# Onsager's bound, improved by the squares of the random-phase approximation: 4 electrons in 3 orbitals of BeCl⁺ at 1.46 Å

BeCl⁺, with its nuclei 1.46 Å apart along z. We keep 4 electrons in 3 localized RHF/cc-pVDZ orbitals, and freeze the other 16. Filled in the mean field: 1 = σ(Be–Cl), 2 = π(Be–Cl). Empty: 3 = σ*(Be–Cl).

H = Σ h_pq E_pq + ½ Σ (pq|rs) (E_pq E_rs − δ_qr E_ps), where E_pq = a†_p↑ a_q↑ + a†_p↓ a_q↓. It is defined by these rounded integrals, in millihartree, with h_pq = h_qp and (pq|rs) = (qp|rs) = (rs|pq). Any others are zero.
h11 = −2944, h22 = −2197, h33 = −1288, h13 = 215
(11|11) = 674, (11|22) = 517, (11|33) = 426, (22|22) = 502, (22|33) = 365, (33|33) = 330
(12|12) = 92, (13|13) = 57, (23|23) = 21
(11|13) = −88, (22|13) = −68, (33|13) = −31
(12|23) = −8

Proved bounds are rounded outwards, the gaps between them come from the printed numbers, and a number after “at most” is rounded up. Means, estimates and other approximate numbers below are rounded one at a time, so a list of them can miss its exact total in the last digit, and one that shows as zero may just be small. The bounds and gains that are used to compare choices come from unrounded coefficients, so a proof with rounded ones can differ from them. Choices that are combined are tuned again together, so their gains do not simply add.

The aim is to bound the lowest energy E of 4 electrons from below, by writing H as nonnegative operators plus a one-electron operator. Write E12 for E_pq with p = 1 and q = 2, n1 = E11, T12 = E12 + E21 and |A|² = A†A.

## The repulsion as a sum of squares

Measure the densities from their mean-field values: δn1 = n1 − 2, δn2 = n2 − 2 and δn3 = n3. Let X_pq be δn_p for p = q and T_pq for p < q, and W = ½ Σ (pq|rs) X_pq X_rs, summed over p ≤ q and r ≤ s. Then H − W = Σ h_pq E_pq + J − S. Here J is the mean field's Hartree potential less its Hartree energy, and S = ½ Σ (pr|rq) E_pq is the self-interaction:
J = −4420 + 2382 n1 + 2038 n2 + 1582 n3 − 312 T13
S = 411.5 n1 + 307.5 n2 + 204 n3 − 63.5 T13

Completing the square in each X in turn (a Cholesky factorization) writes W as a sum of squares of Hermitian operators, whose weights are all positive: δn1 337, δn2 53, δn3 23, T12 46, T13 16, T23 10. Dropping W, as Onsager did, leaves
H ≥ −4420 − 973.5 n1 − 466.5 n2 + 90 n3 − 33.5 T13
A one-electron operator is least when the lowest eigenvectors of its matrix are filled with two electrons each. Its eigenvalues, rounded down, are −974.6, −466.5 and 91, so E ≥ −4420 − 2·974.6 − 2·466.5 = −7302.2. Here and below, weights and slacks are shown rounded, but the weights' signs and the bounds on the eigenvalues were checked in exact arithmetic.

## A trial state

H is small enough to diagonalize numerically, so we use the ground state and its energy to choose a short trial state, allowing up to seven configurations and 26 determinants in all. For an upper bound, mix these configurations, where |220⟩ means a†_1↑ a†_1↓ a†_2↑ a†_2↓ acting on the vacuum, and so on:
φ1 = |220⟩
φ2 = |022⟩
The determinant |220⟩ has the energy −2·2944 − 2·2197 + 674 + 502 + 4·517 − 2·92 = −7222. By the Slater–Condon rules, the lower triangle of ⟨φi|H + 7222|φj⟩ is
φ1: 0
φ2: 57, 2502
Take ψ = 50 φ1 − φ2. Then ⟨ψ|H + 7222|ψ⟩ = −3198 and ⟨ψ|ψ⟩ = 2501, so E ≤ −7222 − 3198/2501 ≤ −7223.2.

## Where the slack is

Dropping W treats every X as if it could stay at zero. But in |220⟩ a transition density T_ia, from an orbital i to an emptier orbital a, has ⟨T_ia²⟩ = n_i − n_a, so the loss should be near ½ Σ (n_i − n_a)(ia|ia) = 57 + 21 = 78. The bounds are in fact about 79.0 apart, of which ⟨W⟩ in ψ is 75.9, and 3.1 is the one-electron operator's mean in ψ above its minimum.

## Squares that nearly vanish on the ground state

The de-excitation E_ia gives zero on the mean-field state, so a square built around it wastes little. With a little T_ia added, w E_ia + c T_ia = (w + c) E_ia + c E_ai has the form of an annihilation operator of the random-phase approximation. For any C = Σ c_pq X_pq and w > 0,
|w E_ia + C|²/w = w E_ai E_ia + ½ (T_ia C + C T_ia) + C²/w + ½ [E_ai − E_ia, C].
The two middle terms come out of W. The commutator is a one-electron operator, by [E_pq, E_rs] = δ_qr E_ps − δ_ps E_rq. The first term has to be paid for by the gap between the two orbitals' levels, which are the coefficients of n_i and n_a in the bound on H above. The operator E_ai E_ia is at most 2, and vanishes if a is empty or i is full, so for any split w = u + v with u, v ≥ 0,
2u (2 − n_i) + 2v n_a − w E_ai E_ia ≥ 0.
Subtracting this from H raises level i by 2u and lowers level a by 2v. For an estimate take C = c T_ia alone. It uses up the term ½ K T_ia² of W, where K = (ia|ia), when c + c²/w = K/2, and its commutator c (n_a − n_i) then gains c for each electron that i has more than a. The levels meet when 2w + 2c reaches their gap Δ, which gives c = KΔ/(2K + 2Δ).

| excitation i → a | K | Δ | c | w | estimated gain |
| --- | --- | --- | --- | --- | --- |
| 1 → 3 | 57 | 1063.5 | 27 | 505 | 54 |
| 2 → 3 | 21 | 556.5 | 10 | 268 | 20 |

Excitations that share an orbital have to share its distance from the Fermi level, so begin with the best set that share none, leaving out any that gains under a tenth as much as the largest. That is 1 → 3 alone, for an estimated gain of 54. Once T_ia² is used up, W can stay positive only if its other terms with T_ia go too. So each further X_pq enters C with about (ia|pq)/(1 + 2c/w), less whatever any other squares already take of that coupling. Since all the levels have to fit around one Fermi level, we take w and its split into u and v from a numerical optimization of every coefficient, and then tune them to suit this rule for C.

For 1 → 3 take u = 280 and v = 130:
1120 − 560 n1 + 260 n3 − 410 E31E13 ≥ 0
|410 E13 + C13|²/410 ≥ 0, with C13 = 26.7 T13 − 78 δn1 − 60 δn2 − 27 δn3
½ [E31 − E13, C13] = −26.7 n1 + 26.7 n3 − 25.5 T13

Subtract all these nonnegative operators from H. An exact Cholesky factorization confirms that what remains of W is still a sum of squares. Its terms in the T_ia² are roughly
0.061 T13² + 11 T23²
Dropping it leaves
H ≥ −5540 − 386.8 n1 − 466.5 n2 − 196.7 n3 − 8 T13
Its eigenvalues, rounded down, are −466.5, −387.2 and −196.4, so E ≥ −5540 − 2·466.5 − 2·387.2 = −7247.4.

The lower bound is at most 24.2 below the upper bound. Evaluating each nonnegative part in ψ shows where that slack lies.

| part | slack |
| --- | --- |
| the bound on E31E13 | 0.3 |
| the square for 1 → 3 | 1.6 |
| what remains of W | 21.3 |
| the one-electron part | 1.0 |

## What to add next

- A square for another excitation takes its exchange integral out of W, but competes for the same gaps.
- The bound on E_ai E_ia is loose when both electrons have moved from i to a. Squares of pair operators can put that slack to use. A plain square leaves a loss of K − 2c = K²/(K + Δ), which is roughly twice the pair's true correlation energy, so they should win back about half of that.
- Any sum q of the δn is an integer, so q(q + 1) ≥ 0 and q(q − 1) ≥ 0. Subtracting a multiple of the first spends some of W to lower those orbitals' levels, and of the second to raise them, which can leave more room for u and v.
- A leftover term in T_ia lets the one-electron part mix i and a without paying any repulsion. Centring the squares on another density adds that density's potential, which can cancel the term.

With every coefficient optimized numerically, the inequalities used so far would give about −7247.0. The table has a selection of candidates. The last column is how much each candidate would add to that, optimized in the same way (computed, not proved).

| candidate | evidence | gain |
| --- | --- | --- |
| a square for 2 → 3 | what remains of W's T23² term is 21 in ψ, and level 3 is now 270 above level 2 | 21.0 |
| pair squares for 1 → 3 | ½ K²/(K + Δ) ≈ 1.4 | 1.8 |
| a downward shift of levels 1 and 3 | now at −387 and −197 | 0.0 |
| an upward shift of levels 1 and 3 | now at −387 and −197 | 0.0 |
| new centres | T13 has the coefficient −8, and level 3 is now 190 above level 1 | 1.0 |

Go through the best candidates in order of gain, keeping each that still adds enough to those already kept, up to three now and two more in a second and last round. What counts as enough is set afresh in each round, from its best gain and the distance to the upper bound. Take a square for 2 → 3, for a bound of about −7226.0.

After that the others would add: pair squares for 1 → 3, 1.5; a downward shift of levels 1 and 3, 0.0; an upward shift of levels 1 and 3, 0.0; new centres, 0.3.

Take pair squares for 1 → 3 as well, for a bound of about −7224.5.

## The improved proof

Start again from Onsager's form of H, with new weights and with operators D in place of the C. The weights are found as before, and the D follow the same rule as the C. With that rule and the rounding, the proof can fall short of the optimized bound.

With the pair operator P_p = a_p↓ a_p↑, the bound on E_ai E_ia still holds after subtracting 2u |P_i†|² + 2v |P_a|². Put in their place 2u |P_i† + t P_a†|² + 2v |P_a + t P_i|², which nearly vanish if −t is near the amplitude for moving the pair from i to a. Since 2 (P_a†P_i + P_i†P_a) = T_ia² − 2 E_ai E_ia + n_a − n_i, 2|P_i|² ≤ n_i and 2|P_a†|² ≤ 2 − n_a, that gives
2u (2 − n_i) + 2v n_a + ½ s (T_ia² + n_a − n_i) + u t² (2 − n_a) + v t² n_i − w E_ai E_ia ≥ 0,
where s = 2 (u + v) t and w = u + v + s. We round u t² and v t² up.

For 1 → 3 take u = 460, v = 0 and s = 28, so that t ≈ 0.03:
1841 − 934 n1 + 13.5 n3 + 14 T13² − 488 E31E13 ≥ 0
|488 E13 + D13|²/488 ≥ 0, with D13 = 14 T13 − 83 δn1 − 64 δn2 − 29 δn3
½ [E31 − E13, D13] = −14 n1 + 14 n3 − 27 T13

For 2 → 3 take u = 250 and v = 0:
1000 − 500 n2 − 250 E32E23 ≥ 0
|250 E23 + D23|²/250 ≥ 0, with D23 = 10 T23 − 7 T12
½ [E32 − E23, D23] = −10 n2 + 10 n3 − 3.5 T13

Subtract all these nonnegative operators from H. An exact Cholesky factorization confirms that what remains of W is still a sum of squares. Its terms in the T_ia² are roughly
0.098 T13² + 0.10 T23²
Dropping it leaves
H ≥ −7261 − 25.5 n1 + 43.5 n2 + 52.5 n3 − 3 T13
Its eigenvalues, rounded down, are −25.7, 43.5 and 52.6, so E ≥ −7261 − 2·25.7 + 2·43.5 = −7225.4.

The lower bound is at most 2.2 below the upper bound. Evaluating each nonnegative part in ψ shows where that slack lies.

| part | slack |
| --- | --- |
| the bound on E31E13 | 0.2 |
| the square for 1 → 3 | 0.1 |
| the bound on E32E23 | 0.0 |
| the square for 2 → 3 | 0.8 |
| what remains of W | 0.5 |
| the one-electron part | 0.5 |
| rounding of the total and of the rows above | 0.1 |

## Result

So −7225.4 ≤ E ≤ −7223.2 is proved for this Hamiltonian. The window is 2.2 millihartree wide, against the 1.2 by which the upper bound lies below the mean-field determinant. Diagonalizing in floating point gives E ≈ −7223.6, which isn't part of the proof.

# The same method for one Be–Cl σ bond and one lone pair of BeCl⁺ at 2.45 Å

BeCl⁺, with its nuclei 2.45 Å apart along z. We keep 4 electrons in 3 localized RHF/cc-pVDZ orbitals, and freeze the other 16. Filled in the mean field: 1 = σ(Be–Cl), 2 = p(Cl). Empty: 3 = σ*(Be–Cl).

H = Σ h_pq E_pq + ½ Σ (pq|rs) (E_pq E_rs − δ_qr E_ps), where E_pq = a†_p↑ a_q↑ + a†_p↓ a_q↓. It is defined by these rounded integrals, in millihartree, with h_pq = h_qp and (pq|rs) = (qp|rs) = (rs|pq). Any others are zero.
h11 = −1933, h22 = −1907, h33 = −1533, h13 = 263
(11|11) = 449, (11|22) = 386, (11|33) = 394, (22|22) = 518, (22|33) = 351, (33|33) = 373
(12|12) = 25, (13|13) = 110, (23|23) = 15
(11|13) = −48, (22|13) = −115, (33|13) = −24
(12|23) = −15

The aim is to bound the lowest energy E of 4 electrons from below, by writing H as nonnegative operators plus a one-electron operator.

## The repulsion as a sum of squares

Measure the densities from their mean-field values: δn1 = n1 − 2, δn2 = n2 − 2 and δn3 = n3. Then H − W = Σ h_pq E_pq + J − S.
J = −3478 + 1670 n1 + 1808 n2 + 1490 n3 − 326 T13
S = 292 n1 + 279 n2 + 249 n3 − 43.5 T13

Completing the square in each X in turn (a Cholesky factorization) writes W as a sum of squares of Hermitian operators, whose weights are all positive: δn1 225, δn2 93, δn3 13, T12 13, T13 28, T23 3.0. Dropping W, as Onsager did, leaves
H ≥ −3478 − 555 n1 − 378 n2 − 292 n3 − 19.5 T13
Its eigenvalues, rounded down, are −556.5, −378 and −290.6, so E ≥ −3478 − 2·556.5 − 2·378 = −5347.

## A trial state

H is small enough to diagonalize numerically, so we use the ground state and its energy to choose a short trial state, allowing up to seven configurations and 26 determinants in all. For an upper bound, mix these configurations, where |220⟩ means a†_1↑ a†_1↓ a†_2↑ a†_2↓ acting on the vacuum, and so on:
φ1 = |220⟩
φ2 = |022⟩
The determinant |220⟩ has the energy −2·1933 − 2·1907 + 449 + 518 + 4·386 − 2·25 = −5219. By the Slater–Condon rules, the lower triangle of ⟨φi|H + 5219|φj⟩ is
φ1: 0
φ2: 110, 604
Take ψ = 50 φ1 − 9 φ2. Then ⟨ψ|H + 5219|ψ⟩ = −50076 and ⟨ψ|ψ⟩ = 2581, so E ≤ −5219 − 50076/2581 ≤ −5238.4.

## Where the slack is

Dropping W treats every X as if it could stay at zero. But in |220⟩ a transition density T_ia, from an orbital i to an emptier orbital a, has ⟨T_ia²⟩ = n_i − n_a, so the loss should be near ½ Σ (n_i − n_a)(ia|ia) = 110 + 15 = 125. The bounds are in fact about 108.6 apart, of which ⟨W⟩ in ψ is 89.1, and 19.5 is the one-electron operator's mean in ψ above its minimum.

## Squares that nearly vanish on the ground state

| excitation i → a | K | Δ | c | w | estimated gain |
| --- | --- | --- | --- | --- | --- |
| 1 → 3 | 110 | 263 | 39 | 93 | 78 |
| 2 → 3 | 15 | 86 | 6.4 | 37 | 13 |

Excitations that share an orbital have to share its distance from the Fermi level, so begin with the best set that share none, leaving out any that gains under a tenth as much as the largest. That is 1 → 3 alone, for an estimated gain of 78. Once T_ia² is used up, W can stay positive only if its other terms with T_ia go too. So each further X_pq enters C with about (ia|pq)/(1 + 2c/w), less whatever any other squares already take of that coupling.

For 1 → 3 take u = 63 and v = 8:
252 − 126 n1 + 16 n3 − 71 E31E13 ≥ 0
|71 E13 + C13|²/71 ≥ 0, with C13 = 36.3 T13 − 24 δn1 − 57 δn2 − 12 δn3
½ [E31 − E13, C13] = −36.3 n1 + 36.3 n3 − 6 T13

Subtract all these nonnegative operators from H. An exact Cholesky factorization confirms that what remains of W is still a sum of squares. Its terms in the T_ia² are roughly
0.14 T13² + 7.5 T23²
Dropping it leaves
H ≥ −3730 − 392.7 n1 − 378 n2 − 344.3 n3 − 13.5 T13
Its eigenvalues, rounded down, are −396.3, −378 and −340.8, so E ≥ −3730 − 2·396.3 − 2·378 = −5278.6.

The lower bound is at most 40.2 below the upper bound.

| part | slack |
| --- | --- |
| the bound on E31E13 | 4.5 |
| the square for 1 → 3 | 8.1 |
| what remains of W | 17.4 |
| the one-electron part | 10.2 |

## What to add next

With every coefficient optimized numerically, the inequalities used so far would give about −5277.4. The table has a selection of candidates. The last column is how much each candidate would add to that, optimized in the same way (computed, not proved).

| candidate | evidence | gain |
| --- | --- | --- |
| a square for 2 → 3 | what remains of W's T23² term is 15 in ψ, and level 3 is now 34 above level 2 | 15.9 |
| pair squares for 1 → 3 | ½ K²/(K + Δ) ≈ 16.2 | 12.3 |
| an upward shift of levels 1 and 3 | now at −393 and −344 | 0.0 |
| a downward shift of level 2 | now at −378 | 0.0 |
| new centres | T13 has the coefficient −14, and level 3 is now 48 above level 1 | 10.7 |

Take a square for 2 → 3, pair squares for 1 → 3 and new centres, for a bound of about −5245.0.

After that the others would add: an upward shift of levels 1 and 3, 1.5; a downward shift of level 2, 1.6.

Take a downward shift of level 2 as well, for a bound of about −5243.4. We also tried an upward shift of levels 1 and 3 on top of that, but the gain was only 0.1.

## The improved proof

Start again from Onsager's form of H, with new weights and with operators D in place of the C.

For 1 → 3 take u = 84, v = 0 and s = 33, so that t ≈ 0.20:
342.6 − 184.5 n1 + 13.2 n3 + 16.5 T13² − 117 E31E13 ≥ 0
|117 E13 + D13|²/117 ≥ 0, with D13 = 30.5 T13 − 32 δn1 − 76 δn2 − 16 δn3
½ [E31 − E13, D13] = −30.5 n1 + 30.5 n3 − 8 T13

For 2 → 3 take u = 47 and v = 0:
188 − 94 n2 − 47 E32E23 ≥ 0
|47 E23 + D23|²/47 ≥ 0, with D23 = 6.5 T23 − 12 T12
½ [E32 − E23, D23] = −6.5 n2 + 6.5 n3 − 6 T13

To shift the levels take
61 δn2(δn2 + 1) ≥ 0

To recentre, replace each X by X − x in the D and in what remains of W, and each E_ia in its square by E_ia − x_ia/2. These squares stay nonnegative, and the commutators don't change. The x are tuned numerically along with the weights, and x_ia tends to have the opposite sign to the leftover coefficient of T_ia:
−0.08 for δn1, −0.02 for δn2, 0.12 for δn3, 0.02 for T13
The old squares minus the new ones is linear in the X, and joins the one-electron part. It is Σ (pq|rs) x_pq (X_rs − ½ x_rs) + ½ Σ (w − 2s) x_ia (T_ia − ½ x_ia), less 2λ q(x)(q − ½ q(x)) for each shift λ q(q ± 1), where q(x) is q at X = x. That comes to
−7.6867 + 2.68 n1 + 1.02 n2 + 5.74 n3 + 5.97 T13

Subtract all these nonnegative operators from H. An exact Cholesky factorization confirms that what remains of W is still a sum of squares. Its terms in the T_ia² are roughly
0.049 T13² + 0.10 T23²
Dropping it leaves
H ≥ −3894.2867 − 337.32 n1 − 337.48 n2 − 336.46 n3 + 0.47 T13
Its eigenvalues, rounded down, are −337.6, −337.5 and −336.3, so E ≥ −3894.2867 − 2·337.6 − 2·337.5 = −5244.4867.

The lower bound is at most 6.1 below the upper bound.

| part | slack |
| --- | --- |
| the bound on E31E13 | 0.2 |
| the square for 1 → 3 | 0.6 |
| the bound on E32E23 | 0.0 |
| the square for 2 → 3 | 1.9 |
| 61 δn2(δn2 + 1) | 0.0 |
| what remains of W | 2.7 |
| the one-electron part | 0.7 |

## Result

So, rounding outwards, −5244.5 ≤ E ≤ −5238.4 is proved for this Hamiltonian. The window is 6.1 millihartree wide, against the 19.4 by which the upper bound lies below the mean-field determinant. Diagonalizing in floating point gives E ≈ −5238.7, which isn't part of the proof.

# The same method for one Be–Cl σ bond and one lone pair of BeCl⁺ at 2.85 Å

BeCl⁺, with its nuclei 2.85 Å apart along z. We keep 4 electrons in 3 localized RHF/cc-pVDZ orbitals, and freeze the other 16. Filled in the mean field: 1 = σ(Be–Cl), 2 = p(Cl). Empty: 3 = σ*(Be–Cl).

H = Σ h_pq E_pq + ½ Σ (pq|rs) (E_pq E_rs − δ_qr E_ps), where E_pq = a†_p↑ a_q↑ + a†_p↓ a_q↓. It is defined by these rounded integrals, in millihartree, with h_pq = h_qp and (pq|rs) = (qp|rs) = (rs|pq). Any others are zero.
h11 = −1679, h22 = −1845, h33 = −1522, h13 = 290
(11|11) = 367, (11|22) = 344, (11|33) = 353, (22|22) = 530, (22|33) = 345, (33|33) = 353
(12|12) = 17, (13|13) = 123, (23|23) = 16
(11|13) = −36, (22|13) = −135, (33|13) = −37
(12|23) = −15

The aim is to bound the lowest energy E of 4 electrons from below, by writing H as nonnegative operators plus a one-electron operator.

## The repulsion as a sum of squares

Measure the densities from their mean-field values: δn1 = n1 − 2, δn2 = n2 − 2 and δn3 = n3. Then H − W = Σ h_pq E_pq + J − S.
J = −3170 + 1422 n1 + 1748 n2 + 1396 n3 − 342 T13
S = 253.5 n1 + 281.5 n2 + 246 n3 − 44 T13

Completing the square in each X in turn (a Cholesky factorization) writes W as a sum of squares of Hermitian operators, whose weights are all positive: δn1 184, δn2 104, δn3 6.3, T12 8.5, T13 34, T23 1.4. Dropping W, as Onsager did, leaves
H ≥ −3170 − 510.5 n1 − 378.5 n2 − 372 n3 − 8 T13
Its eigenvalues, rounded down, are −511, −378.5 and −371.6, so E ≥ −3170 − 2·511 − 2·378.5 = −4949.

## A trial state

H is small enough to diagonalize numerically, so we use the ground state and its energy to choose a short trial state, allowing up to seven configurations and 26 determinants in all. For an upper bound, mix these configurations, where |220⟩ means a†_1↑ a†_1↓ a†_2↑ a†_2↓ acting on the vacuum, and so on:
φ1 = |220⟩
φ2 = |022⟩
The determinant |220⟩ has the energy −2·1679 − 2·1845 + 367 + 530 + 4·344 − 2·17 = −4809. By the Slater–Condon rules, the lower triangle of ⟨φi|H + 4809|φj⟩ is
φ1: 0
φ2: 123, 306
Take ψ = 20 φ1 − 7 φ2. Then ⟨ψ|H + 4809|ψ⟩ = −19446 and ⟨ψ|ψ⟩ = 449, so E ≤ −4809 − 19446/449 ≤ −4852.3.

## Where the slack is

Dropping W treats every X as if it could stay at zero. But in |220⟩ a transition density T_ia, from an orbital i to an emptier orbital a, has ⟨T_ia²⟩ = n_i − n_a, so the loss should be near ½ Σ (n_i − n_a)(ia|ia) = 123 + 16 = 139. The bounds are in fact about 96.7 apart, of which ⟨W⟩ in ψ is 65.5, and 31.2 is the one-electron operator's mean in ψ above its minimum.

## Squares that nearly vanish on the ground state

| excitation i → a | K | Δ | c | w | estimated gain |
| --- | --- | --- | --- | --- | --- |
| 1 → 3 | 123 | 138.5 | 32.6 | 37 | 65 |
| 2 → 3 | 16 | 6.5 | 2.3 | 1 | 5 |

Excitations that share an orbital have to share its distance from the Fermi level, so begin with the best set that share none, leaving out any that gains under a tenth as much as the largest. That is 1 → 3 alone, for an estimated gain of 65. Once T_ia² is used up, W can stay positive only if its other terms with T_ia go too. So each further X_pq enters C with about (ia|pq)/(1 + 2c/w), less whatever any other squares already take of that coupling.

For 1 → 3 take u = 29 and v = 0:
116 − 58 n1 − 29 E31E13 ≥ 0
|29 E13 + C13|²/29 ≥ 0, with C13 = 30.1 T13 − 12 δn1 − 44 δn2 − 12 δn3
½ [E31 − E13, C13] = −30.1 n1 + 30.1 n3

Subtract all these nonnegative operators from H. An exact Cholesky factorization confirms that what remains of W is still a sum of squares. Its terms in the T_ia² are roughly
0.16 T13² + 8.0 T23²
Dropping it leaves
H ≥ −3286 − 422.4 n1 − 378.5 n2 − 402.1 n3 − 8 T13
Its eigenvalues, rounded down, are −425.2, −399.4 and −378.5, so E ≥ −3286 − 2·425.2 − 2·399.4 = −4935.2.

The lower bound is at most 82.9 below the upper bound.

| part | slack |
| --- | --- |
| the bound on E31E13 | 6.3 |
| the square for 1 → 3 | 5.4 |
| what remains of W | 19.3 |
| the one-electron part | 51.8 |
| rounding of the total and of the rows above | 0.1 |

## What to add next

With every coefficient optimized numerically, the inequalities used so far would give about −4935.0. The table has a selection of candidates. The last column is how much each candidate would add to that, optimized in the same way (computed, not proved).

| candidate | evidence | gain |
| --- | --- | --- |
| a square for 2 → 3 | what remains of W's T23² term is 14 in ψ, and level 3 is now 24 below level 2 | 2.7 |
| pair squares for 1 → 3 | ½ K²/(K + Δ) ≈ 28.9 | 0.0 |
| an upward shift of levels 1 and 3 | now at −422 and −402 | 42.3 |
| a downward shift of level 2 | now at −379 | 42.3 |
| new centres | T13 has the coefficient −8, and level 3 is now 20 above level 1 | 50.5 |

Take new centres, for a bound of about −4884.5. We also tried an upward shift of levels 1 and 3 and a downward shift of level 2, each on top of that, but the gains were only 1.7 and 1.7.

After that the others would add: a square for 2 → 3, 3.4; pair squares for 1 → 3, 10.1; an upward shift of levels 1 and 3, 1.7; a downward shift of level 2, 1.7.

Take pair squares for 1 → 3 as well, for a bound of about −4874.4.

## The improved proof

Start again from Onsager's form of H, with new weights and with operators D in place of the C.

For 1 → 3 take u = 30, v = 0 and s = 21, so that t ≈ 0.35:
127.4 − 70.5 n1 + 6.8 n3 + 10.5 T13² − 51 E31E13 ≥ 0
|51 E13 + D13|²/51 ≥ 0, with D13 = 31.4 T13 − 16 δn1 − 60 δn2 − 17 δn3
½ [E31 − E13, D13] = −31.4 n1 + 31.4 n3 + 0.5 T13

To recentre, replace each X by X − x in the D and in what remains of W, and each E_ia in its square by E_ia − x_ia/2. The x are tuned numerically along with the weights, and x_ia tends to have the opposite sign to the leftover coefficient of T_ia:
−0.22 for δn1, −0.22 for δn2, 0.44 for δn3, −0.1 for T13
The old squares minus the new ones is linear in the X, and joins the one-electron part. It is Σ (pq|rs) x_pq (X_rs − ½ x_rs) + ½ Σ (w − 2s) x_ia (T_ia − ½ x_ia). That comes to
45.4955 + 2.5 n1 − 26.98 n2 + 5.46 n3 + 8.59 T13

Subtract all these nonnegative operators from H. An exact Cholesky factorization confirms that what remains of W is still a sum of squares. Its terms in the T_ia² are roughly
0.27 T13² + 8.0 T23²
Dropping it leaves
H ≥ −3251.9045 − 406.1 n1 − 405.48 n2 − 404.74 n3 + 0.09 T13
Its eigenvalues, rounded down, are −406.2, −405.5 and −404.8, so E ≥ −3251.9045 − 2·406.2 − 2·405.5 = −4875.3045.

The lower bound is at most 23.1 below the upper bound.

| part | slack |
| --- | --- |
| the bound on E31E13 | 0.0 |
| the square for 1 → 3 | 0.5 |
| what remains of W | 21.9 |
| the one-electron part | 0.5 |
| rounding of the total and of the rows above | 0.2 |

## Result

So, rounding outwards, −4875.4 ≤ E ≤ −4852.3 is proved for this Hamiltonian. The window is 23.1 millihartree wide, against the 43.3 by which the upper bound lies below the mean-field determinant. Diagonalizing in floating point gives E ≈ −4852.6, which isn't part of the proof.